Order of two Bloch levels at Γ in a simple cubic lattice with space group P4₃32

A particle in the infinite continuum has H = −∇² + V, with

V = −0.8 C₁
C₁ = sin 2x sin y + sin 2x cos z + cyclic

Lengths are in units of a/2π and energies of (2πħ/a)²/2m, for a cube of side a. Reciprocal vectors G = (h, j, l) have integer entries, and |G|² = h² + j² + l².

At Bloch vector k = (0, 0, 0), sector A is even under (x, y, z) → (−x + π/2, −z + π/2, −y + π/2), and odd under (−x + π, −y, z + π). Sector B is even under (x + 3π/2, −z + 3π/2, y + π/2), and odd under (−x + π, −y, z + π). Bound their lowest levels, E_A and E_B, and Δ = E_B − E_A. “+ cyclic” adds the two images, under x → y → z → x, of all the terms before it in its sum.

Bounds are rounded outwards (lower ones down, upper ones up), and each term in a sum's upper bound is rounded up. Percentages, and bounds on Δ for this V, come from the printed numbers.

Term by term V ≥ −(0.8×6) = −4.8, and subdividing the cell proves V ≥ v = −3.4.

Sector A has symmetrized waves of kinetic energy 1, 2, 2, …, of which ten are needed.

function | kinetic energy t | mean square
f₁ = sin y + cos z | 1 | 1
f₂ = cos x cos y + sin x sin z | 2 | 1/2
f₃ = cos y sin z | 2 | 1/4
f₄ = sin 2x | 4 | 1/2
f₅ = sin 2x sin y cos z | 6 | 1/8
f₆ = cos x sin 2y cos z + sin x sin y sin 2z | 6 | 1/4
f₇ = sin 2x cos 2y − sin 2x cos 2z | 8 | 1/2
f₈ = sin 2y sin 2z | 8 | 1/4
f₉ = cos x cos 3y − sin x sin 3z | 10 | 1/2
f₁₀ = cos 3y sin z − cos y sin 3z | 10 | 1/2

C₁f₁ = (1/2) f₂ + f₃ + f₄ + 2 f₅ + f₆ − (1/2) f₇ + f₈ − (1/2) f₉ − (1/2) f₁₀
Vf₁ = −0.4 f₂ − 0.8 f₃ − 0.8 f₄ − 1.6 f₅ − 0.8 f₆ + 0.4 f₇ − 0.8 f₈ + 0.4 f₉ + 0.4 f₁₀

So f₁ has energy θ = 1, and squared couplings (after normalization) w₂ = 0.4²/2 = 0.08, w₃ = 0.8²/4 = 0.16, w₄ = 0.8²/2 = 0.32, w₅ = 1.6²/8 = 0.32, w₆ = 0.8²/4 = 0.16, w₇ = 0.4²/2 = 0.08, w₈ = 0.8²/4 = 0.16, w₉ = 0.4²/2 = 0.08 and w₁₀ = 0.4²/2 = 0.08. W = V − v is nonnegative with mean 3.4 in f₁, so Cauchy–Schwarz gives W ≥ |Wf₁⟩⟨Wf₁|/⟨f₁, Wf₁⟩ (Aronszajn). This rank-one term lifts the lowest level of −∇² + v from −2.4 to at least E, for any E between that and the next level, −1.4, at which Σ w/(t + v − E) ≤ 3.4²/(E + 2.4) − 3.4. At E = −1.43 the left side is 0.24/0.03 + 0.32/2.03 + 0.48/4.03 + 0.24/6.03 + 0.16/8.03 ≤ 8.000 + 0.158 + 0.120 + 0.040 + 0.020 = 8.338 and the right is at least 8.517, so E_A ≥ −1.43. V averages 0 in f₃, so f₁ + u f₃ has energy (1 − 0.4 u + 0.5 u²)/(1 + 0.25 u²), and u = 0.7 gives E_A ≤ 0.86.

Sector B starts at t = 1, 2, 3, …, of which six are needed.

function | t | mean square
g₁ = sin y − cos z | 1 | 1
g₂ = cos x cos y − sin x sin z | 2 | 1/2
g₃ = cos x sin 2y cos z − sin x sin y sin 2z | 6 | 1/4
g₄ = sin 2x cos 2y + sin 2x cos 2z | 8 | 1/2
g₅ = cos x cos 3y + sin x sin 3z | 10 | 1/2
g₆ = cos 3y sin z + cos y sin 3z | 10 | 1/2

C₁g₁ = (1/2) g₂ − g₃ − (1/2) g₄ − (1/2) g₅ − (1/2) g₆
Vg₁ = −0.4 g₂ + 0.8 g₃ + 0.4 g₄ + 0.4 g₅ + 0.4 g₆

Here θ = 1, and w₂ = 0.4²/2 = 0.08, w₃ = 0.8²/4 = 0.16, w₄ = 0.4²/2 = 0.08, w₅ = 0.4²/2 = 0.08 and w₆ = 0.4²/2 = 0.08. Now W has mean 3.4, and E = −1.41 lies between −2.4 and −1.4. The sum is 0.08/0.01 + 0.16/4.01 + 0.08/6.01 + 0.16/8.01 ≤ 8.000 + 0.040 + 0.014 + 0.020 = 8.074, against 3.4²/0.99 − 3.4 ≥ 8.276, so E_B ≥ −1.41. V averages 0 in g₂, so g₁ + u g₂ has energy (1 − 0.4 u + u²)/(1 + 0.5 u²), and u = 0.37 gives E_B ≤ 0.93.

So far −2.27 ≤ Δ ≤ 2.36, which leaves the order open. Now let P project on a sector's n functions of least kinetic energy, listed above or not. Ritz's upper bound ignores the rest. Schur's lower bound keeps the couplings to them, but lowers V to −3.4 among them. Aronszajn's lowers W = V + 3.4 ≥ 0 to WP(PWP)⁻¹PW, and also bounds the second level, which Temple's inequality needs.

sector | n | Ritz (upper) | Schur | Aronszajn | Temple | (upper − best lower)/splitting | time
A | 1 | 1.00 | −1.51 | −1.43 | no bound | 682% | 5 ms
A | 3 | 0.81 | −0.62 | −0.47 | no bound | 359% | 4 ms
A | 8 | 0.68 | 0.34 | 0.39 | −0.45 | 81% | 5 ms
A | 20 | 0.522 | 0.505 | 0.505 | 0.394 | 4.8% | 7 ms
A | 44 | 0.51036 | 0.50952 | 0.50955 | 0.49797 | 0.23% | 11 ms
A | 102 | 0.5096575 | 0.5096536 | 0.5096536 | 0.5095481 | 0.0011% | 31 ms
B | 1 | 1.00 | −1.44 | −1.41 | no bound | 677% | 4 ms
B | 3 | 0.93 | 0.78 | 0.79 | 0.18 | 39% | 5 ms
B | 9 | 0.896 | 0.843 | 0.845 | 0.656 | 14% | 5 ms
B | 20 | 0.86652 | 0.86566 | 0.86568 | 0.85799 | 0.24% | 6 ms
B | 44 | 0.865950 | 0.865854 | 0.865855 | 0.864323 | 0.027% | 10 ms
B | 98 | 0.86586974 | 0.86586934 | 0.86586935 | 0.86585840 | 0.00011% | 26 ms

Hence 0.35621185 ≤ Δ ≤ 0.35621614, and A is lower. Among all the levels at this k (uncertified), E_A is shared by bands 2 to 4 and E_B is shared by bands 5 to 7.

First-order perturbation theory gives Δ = 0, missing the splitting. Second order gives 1 − 0.24/1 − 0.32/3 − 0.48/5 − 0.24/7 − 0.16/9 ≈ 0.5053 for A, which is provably too low, by about 1.2% of |Δ|. For B it gives 1 − 0.08/1 − 0.16/5 − 0.08/7 − 0.16/9 ≈ 0.8588, which is provably too low, by about 2.0% of |Δ|.

With λV in place of V, the two unrounded second-order sums predict Δ ≈ 0.3535 λ².

λ | predicted | certified Δ
−1 | 0.354 | [0.356, 0.357]
0.25 | 0.0221 | [0.0221, 0.0222]
0.5 | 0.0884 | [0.0889, 0.0890]
1 | 0.354 | [0.356, 0.357]
2 | 1.41 | [1.31, 1.32]
4 | 5.66 | [3.95, 3.96]